Two electrons in a plane and a fixed charge of −1 in a cavity of radius 2, odd under reflection: a lower bound from the local energy, built term by term

Electrons 1 and 2 move in the xy plane around a fixed centre of charge −1. Their distances from it are a and b, and from each other u, and ∇ acts on the coordinates of both. A hard wall confines them to a ≤ 2 and b ≤ 2. E is the lowest level with orbital angular momentum 0 whose spatial wave function is odd under y → −y. In atomic units
  H = −∇²/2 + V, with V = 1/a + 1/b + 1/u.
A large variational calculation gives E ≈ 6.33922 (computed). The task is to prove a lower bound without a basis set.

The configurations are |a − b| ≤ u ≤ a + b, with a ≤ 2 and b ≤ 2. The cosines of the triangle's angles at 1, 2 and the centre are c₁ = (a² + u² − b²)/(2au), c₂ = (b² + u² − a²)/(2bu) and c = (a² + b² − u²)/(2ab). The Cartesian coordinates x₁, y₁, x₂, y₂ are measured from the centre. The lowest state is unique and has no nodes beyond those that its symmetry forces, so it is χ times a function of a, b and u that is symmetric in a and b, where χ = x₁y₂ − y₁x₂. As ∇²χ = 0, ∇²(χf) = χΔf, where Δf = ∇²f + 2∇χ·∇f/χ. Then
  |∇a|² = 1, |∇b|² = 1, |∇u|² = 2, ∇a·∇b = 0, ∇a·∇u = c₁, ∇b·∇u = c₂, Δa = 3/a, Δb = 3/b, Δu = 6/u.

The local energy of φ = χ exp(−S) is
  W = Hφ/φ = V + ΔS/2 − |∇S|²/2.
For any state ψ of this form, integration by parts gives ⟨ψ|H − W|ψ⟩ = ∫|∇ψ − ψ∇φ/φ|²/2 ≥ 0, so E ≥ inf W (Barta's inequality). Here S must be finite inside the region. It may have cusps, but no kink across a surface, which would add a delta function to W. W is concave in the coefficients of S, so optimizing them is a convex problem with one constraint for each configuration, and only a few constraints are active. Adding a multiple of f to S changes W at the rate Δf/2 − ∇S·∇f. It can raise the best bound by at most its coefficient times the sum of these rates, weighted by the active constraints' Lagrange multipliers. Limits are for ε → 0⁺. Where W diverges, the constraint is that its leading coefficient is not negative, and the rates are those of that coefficient. The rates use the printed coefficients. Multipliers and optimized values are only computed. The multipliers add up to 1, apart from those where W diverges, and negligible ones are left out. “Proved” means that W ≥ the bound, with its denominators cleared, was verified rigorously for all configurations by Bernstein subdivision. Proved bounds are rounded down, and the gaps and their percentages come from the bounds and E as printed.

Start with S = α(a + b) + βu + γ(ln(4 − a²) + ln(4 − b²)), for which
  W = (3α + 2)/(2a) + (3α + 2)/(2b) + (3β + 1)/u − β² − 4γ/(4 − a²) − 2γa²/(4 − a²)² − 4γ/(4 − b²) − 2γb²/(4 − b²)² − (α − 2γa/(4 − a²))²/2 − (α − 2γb/(4 − b²))²/2 − βc₁(α − 2γa/(4 − a²)) − βc₂(α − 2γb/(4 − b²)).
With γ = −1, β = −0.15 and α = 0.4, E ≥ 5.45 is proved, which leaves a gap of 0.89 to the computed E.
At the optimum, the active constraints are:
  (1) a = 1.23, b = 1.23, u = 1.81 (95° apart as seen from the centre): multiplier 1
  (2) a = 2 − ε, b = 1 − ε, u = 1 (electron 1 at the wall, in line on the same side of the centre): ε²W → −γ²/2 − γ/2, multiplier 3.5
Constraint (1) lies on a = b, where
  W = −β²(4b² − u²)/(4b²) + (3α + 2)/b + (3β + 1)/u − 8γ/(4 − b²) − 4γb²/(4 − b²)² − (α + 0.5βu/b − 2γb/(4 − b²))².

Each new term comes from a scan of simple ones, with constants sized from the variational wave function. Every candidate in turn is added, with all the coefficients roughly optimized, and one is picked by how much of the gap it closes, with a penalty for a long Δf. The other candidates shown are sampled afterwards, favouring those that gain, but leaving out any that beat it or nearly tie. Pairs of the candidates shown are tried too, though some may be skipped. A pair is kept only if it looks clearly better than those tried that include the term picked and have no tiny coefficient. The search also tries dropping a term that it added earlier, or changing any constant in it. These tries are reported only when they are adopted.

Round 1. About 140 candidates are tried for a term δf, including these:
  f = (b − u)²/(3 + a)² + (a − u)²/(3 + b)².
  f = a²/(10 + a + b + u) + b²/(10 + a + b + u).
  f = ab/(1 + a + b), Δf = 3a/(b(1 + a + b)) + 3b/(a(1 + a + b)) − 5a/(1 + a + b)² − 5b/(1 + a + b)² + 4ab/(1 + a + b)³.
  f = b²/(a + u) + a²/(b + u), Δf = 8/(a + u) − 3b²/(a(a + u)²) − 6b²/(u(a + u)²) − 4bc₂/(a + u)² + 2b²(3 + 2c₁)/(a + u)³ + 8/(b + u) − 3a²/(b(b + u)²) − 6a²/(u(b + u)²) − 4ac₁/(b + u)² + 2a²(3 + 2c₂)/(b + u)³.
  f = ln(2 + (a − u)²) + ln(2 + (b − u)²).
  f = a² + b², Δf = 16.
  f = ln(10 + a² + b²), Δf = 16/(10 + a² + b²) − 4a²/(10 + a² + b²)² − 4b²/(10 + a² + b²)².
The rates are left out, because not all their weighted sums are reliable.
With all the coefficients optimized again:
  f | best δ | bound
  (b − u)²/(3 + a)² + (a − u)²/(3 + b)² | 0.16 | 5.48
  a²/(10 + a + b + u) + b²/(10 + a + b + u) | 5.8 | 6.05
  ab/(1 + a + b) | −2.4 | 5.77
  b²/(a + u) + a²/(b + u) | 0.099 | 5.53
  ln(2 + (a − u)²) + ln(2 + (b − u)²) | 0.029 | 5.48
  a² + b² | 0.39 | 6.22
  ln(10 + a² + b²) | 5.2 | 6.05
Keep a² + b², so that S = α(a + b) + βu + γ(ln(4 − a²) + ln(4 − b²)) + δ(a² + b²).
With δ = 0.39, γ = −1, β = −0.14 and α = −0.595, E ≥ 6.215 is proved, which leaves a gap of 0.12.
At the optimum, the active constraints are:
  (1) a = 1.49, b = 1.49, u = 1.64 (67° apart as seen from the centre): multiplier 0.5
  (2) a = 1.21, b = 0.63, u = 1.84 (in line on opposite sides of the centre): multiplier 0.5
  (3) a = 2 − ε, b = 1 − ε, u = 1 (electron 1 at the wall, in line on the same side of the centre): ε²W → −γ²/2 − γ/2, multiplier 2.1
Constraint (2) lies on a = b + ℓ, u = 2b + ℓ for some ℓ, where
  W = (3α + 2)/(2b) + 8δ − 4γ/((2 + b + ℓ)(2 − b − ℓ)) − 2γ(b + ℓ)²/((2 + b + ℓ)²(2 − b − ℓ)²) + (3β + 1)/(2b + ℓ) − 4γ/(4 − b²) − 2γb²/(4 − b²)² + (3α + 2)/(2(b + ℓ)) − (α + β + 2δ(b + ℓ) − 2γ(b + ℓ)/((2 + b + ℓ)(2 − b − ℓ)))²/2 − (α + β + 2δb − 2γb/(4 − b²))²/2.

Round 2. About 130 candidates are tried for a term ηf, including these:
  f = au/(a + b + u) + bu/(a + b + u), Δf = (6a³b − 2a³u + 12a²b² − 2a²bu + 2a²u² + 6ab³ − 2ab²u + 3au³ − 2b³u + 2b²u² + 3bu³)/(abu(a + b + u)²).
  f = u²/(5 + u), Δf = 16/(5 + u) − 14u/(5 + u)² + 4u²/(5 + u)³.
  f = a⁴ + b⁴, Δf = 24a² + 24b².
  f = ln(2 + u), Δf = 6/(u(2 + u)) − 2/(2 + u)².
  f = (b − u)²/(0.5 + a)² + (a − u)²/(0.5 + b)².
  f = ln(2 + a²) + ln(2 + b²), Δf = 8/(2 + a²) − 4a²/(2 + a²)² + 8/(2 + b²) − 4b²/(2 + b²)².
With all the coefficients optimized again:
  f | rates at (1), (2), (3) | weighted sum | best η | bound
  au/(a + b + u) + bu/(a + b + u) | −0.57, 0.68, 0 | 0.055 | 0.21 | 6.223
  u²/(5 + u) | 0.016, 0.32, 0 | 0.17 | 0.27 | 6.256
  a⁴ + b⁴ | −4.0, 14, 0 | 5 | 0.0020 | 6.223
  ln(2 + u) | −0.17, 0.026, 0 | −0.072 | −0.62 | 6.257
  (b − u)²/(0.5 + a)² + (a − u)²/(0.5 + b)² | 1.0, −2.9, 0 | −0.95 | −0.015 | 6.226
  ln(2 + a²) + ln(2 + b²) | −1.66, 1.57, 0 | −0.045 | −0.068 | 6.219
Keep ln(2 + u), so that S = α(a + b) + βu + γ(ln(4 − a²) + ln(4 − b²)) + δ(a² + b²) + η ln(2 + u).
With η = −0.6, δ = 0.386, γ = −1, β = 0.006 and α = −0.58, E ≥ 6.253 is proved, which leaves a gap of 0.086.
At the optimum, the active constraints are:
  (1) a = 1.36, b = 1.36, u = 2.72 (in line on opposite sides of the centre): multiplier 0.38
  (2) a = 1.5, b = 1.5, u = 1.3 (51° apart as seen from the centre): multiplier 0.35
  (3) a = 0.64, b = 0.64, u = 1.28 (in line on opposite sides of the centre): multiplier 0.27
  (4) a = 2 − ε, b = 2 − ε, u = 1 (both at the wall, 29° apart as seen from the centre): ε²W → −γ² − γ, multiplier 1.1
Constraint (1) lies on a = b, u = 2b, where
  W = (6α + 3β + 5)/(2b) + 8δ + 3η/(2b(2 + 2b)) − η/(2 + 2b)² − 8γ/(4 − b²) − 4γb²/(4 − b²)² − (α + β + 2δb + η/(2 + 2b) − 2γb/(4 − b²))².

Round 3. About 120 candidates are tried for a term ζf, including these:
  f = (a² − b²)², Δf = 8a² + 8b².
  f = ab/(1 + a + b + u), Δf = 3a/(b(1 + a + b + u)) + 3b/(a(1 + a + b + u)) − a(5 + 2c₂)/(1 + a + b + u)² − 6ab/(u(1 + a + b + u)²) − b(5 + 2c₁)/(1 + a + b + u)² + 4ab(2 + c₁ + c₂)/(1 + a + b + u)³.
  f = 1/(5 + a + b + u), Δf = −3/(a(5 + a + b + u)²) − 3/(b(5 + a + b + u)²) − 6/(u(5 + a + b + u)²) + 4(2 + c₁ + c₂)/(5 + a + b + u)³.
  f = u²/(1 + a + b), Δf = 16/(1 + a + b) − 3u²/(a(1 + a + b)²) − 3u²/(b(1 + a + b)²) − 4u(c₁ + c₂)/(1 + a + b)² + 4u²/(1 + a + b)³.
  f = 1/(10 + a + b + u), Δf = −3/(a(10 + a + b + u)²) − 3/(b(10 + a + b + u)²) − 6/(u(10 + a + b + u)²) + 4(2 + c₁ + c₂)/(10 + a + b + u)³.
With all the coefficients optimized again:
  f | rates at (1), (2), (3), (4) | weighted sum | best ζ | bound
  (a² − b²)² | 15, 18, 3.3, 0 | 13 | 0.0025 | 6.277
  ab/(1 + a + b + u) | −0.15, −0.61, 0.46, 0 | −0.15 | −0.16 | 6.272
  1/(5 + a + b + u) | 0.036, 0.027, −0.098, 0 | −0.0033 | −0.72 | 6.259
  u²/(1 + a + b) | −2.5, 1.1, 1.2, 0 | −0.24 | −0.015 | 6.259
  1/(10 + a + b + u) | 0.015, 0.011, −0.038, 0 | −0.00071 | −2.8 | 6.259
Keep (a² − b²)², so that S = α(a + b) + βu + γ(ln(4 − a²) + ln(4 − b²)) + δ(a² + b²) + η ln(2 + u) + ζ(a² − b²)².
With ζ = 0.003, η = −0.6, δ = 0.38, γ = −1, β = −0.006 and α = −0.56, E ≥ 6.273 is proved, which leaves a gap of 0.066.
At the optimum, the active constraints are:
  (1) a = 1.45, b = 0.74, u = 2.19 (in line on opposite sides of the centre): multiplier 0.76
  (2) a = 1.52, b = 1.52, u = 0.84 (32° apart as seen from the centre): multiplier 0.24
  (3) a = 2 − ε, b = 1 − ε, u = 1 (electron 1 at the wall, in line on the same side of the centre): ε²W → −γ²/2 − γ/2, multiplier 2

Round 4. About 120 candidates are tried for a term κf, including these:
  f = u²/(1 + a + b).
  f = au/(a + u) + bu/(b + u).
  f = (a − b)²/(5 + a + b)², Δf = 6(a − b)/(a(5 + a + b)²) − 6(a − b)/(b(5 + a + b)²) + 4/(5 + a + b)² − 6(a − b)²/(a(5 + a + b)³) − 6(a − b)²/(b(5 + a + b)³) + 12(a − b)²/(5 + a + b)⁴.
  f = 1/(10 + a + b + u).
  f = abu, Δf = 6ab/u + 3au/b + 3bu/a + 2ac₂ + 2bc₁.
  f = au/(10 + a + u) + bu/(10 + b + u).
  f = ab, Δf = 3a/b + 3b/a.
With all the coefficients optimized again:
  f | rates at (1), (2), (3) | weighted sum | best κ | bound
  u²/(1 + a + b) | −1.5, 1.7, 0 | −0.73 | −0.051 | 6.300
  au/(a + u) + bu/(b + u) | 0.30, 1.2, 0 | 0.52 | 0.072 | 6.295
  (a − b)²/(5 + a + b)² | −0.036, 0.031, 0 | −0.020 | −0.60 | 6.283
  1/(10 + a + b + u) | 0.0027, 0.0020, 0 | 0.0025 | 14 | 6.294
  abu | 5.4, 3.6, 0 | 5.0 | 0.012 | 6.307
  au/(10 + a + u) + bu/(10 + b + u) | 0.11, 0.44, 0 | 0.19 | 0.23 | 6.298
  ab | 1.9, −4.1, 0 | 0.46 | 0.033 | 6.285
Keep abu, so that S = α(a + b) + βu + γ(ln(4 − a²) + ln(4 − b²)) + δ(a² + b²) + η ln(2 + u) + ζ(a² − b²)² + κabu.
With κ = 0.012, ζ = 0.0058, η = −0.6, δ = 0.363, γ = −1, β = −0.028 and α = −0.534, E ≥ 6.305 is proved, which leaves a gap of 0.034.
At the optimum, the active constraints are:
  (1) a = 1.33, b = 1.33, u = 1.32 (60° apart as seen from the centre): multiplier 0.4
  (2) a = 1.68, b = 1.03, u = 2.51 (134° apart as seen from the centre): multiplier 0.34
  (3) a = 0.7, b = 0.7, u = 1.27 (130° apart as seen from the centre): multiplier 0.26
  (4) a = 2 − ε, b = 2 − ε, u = 1 (both at the wall, 29° apart as seen from the centre): ε²W → −γ² − γ, multiplier 0.62

Round 5. About 110 candidates are tried for a term νf, including these:
  f = au/(a + u) + bu/(b + u).
  f = (a − b)²/(0.5 + u), Δf = 6(a − b)/(a(0.5 + u)) − 6(a − b)/(b(0.5 + u)) + 4/(0.5 + u) − 6(a − b)²/(u(0.5 + u)²) + 4(a − b)(c₂ − c₁)/(0.5 + u)² + 4(a − b)²/(0.5 + u)³.
  f = (a − b)²/(1 + a + b)³, Δf = 6(a − b)/(a(1 + a + b)³) − 6(a − b)/(b(1 + a + b)³) + 4/(1 + a + b)³ − 9(a − b)²/(a(1 + a + b)⁴) − 9(a − b)²/(b(1 + a + b)⁴) + 24(a − b)²/(1 + a + b)⁵.
  f = a²b², Δf = 8a² + 8b².
With all the coefficients optimized again:
  f | rates at (1), (2), (3), (4) | weighted sum | best ν | bound
  au/(a + u) + bu/(b + u) | −0.0792, −1.44, 1.89, 0 | −0.030 | no gain (meaning under about 1% of what is left to gain)
  (a − b)²/(0.5 + u) | 1.1, −0.60, 1.1, 0 | 0.52 | 0.020 | 6.313
  (a − b)²/(1 + a + b)³ | 0.041, −0.024, 0.14, 0 | 0.045 | 0.28 | 6.317
  a²b² | −0.45, −1.6, 3.6, 0 | 0.21 | no gain
Keep (a − b)²/(1 + a + b)³, so that S = α(a + b) + βu + γ(ln(4 − a²) + ln(4 − b²)) + δ(a² + b²) + η ln(2 + u) + ζ(a² − b²)² + κabu + ν(a − b)²/(1 + a + b)³.
With ν = 0.28, κ = 0.014, ζ = 0.0054, η = −0.56, δ = 0.364, γ = −1, β = −0.043 and α = −0.543, E ≥ 6.315 is proved, which leaves a gap of 0.024.

So far, S = −0.543(a + b) − 0.043u − (ln(4 − a²) + ln(4 − b²)) + 0.364(a² + b²) − 0.56 ln(2 + u) + 0.0054(a² − b²)² + 0.014abu + 0.28(a − b)²/(1 + a + b)³
gives E ≥ 6.315. The gap is 2.7% of the first one. Optimized, all the terms give 6.317, and leaving out one that was added earlier would give:
  without a² + b²: 6.03
  without ln(2 + u): 6.289
  without (a² − b²)²: 6.263
  without abu: 6.280

The search went further. Those steps are left out, as each gained little or was not proved, but they did lead to a better bound. The best one proved is E ≥ 6.318, which leaves a gap of 0.021, and comes from
  S = −0.5239(a + b) − 0.038u − (ln(4 − a²) + ln(4 − b²)) + 0.352(a² + b²) − 0.56 ln(2 + u) + 0.0066(a² − b²)² + 0.011abu + 0.32(a − b)²/(1 + a + b)³ + 0.005a²b².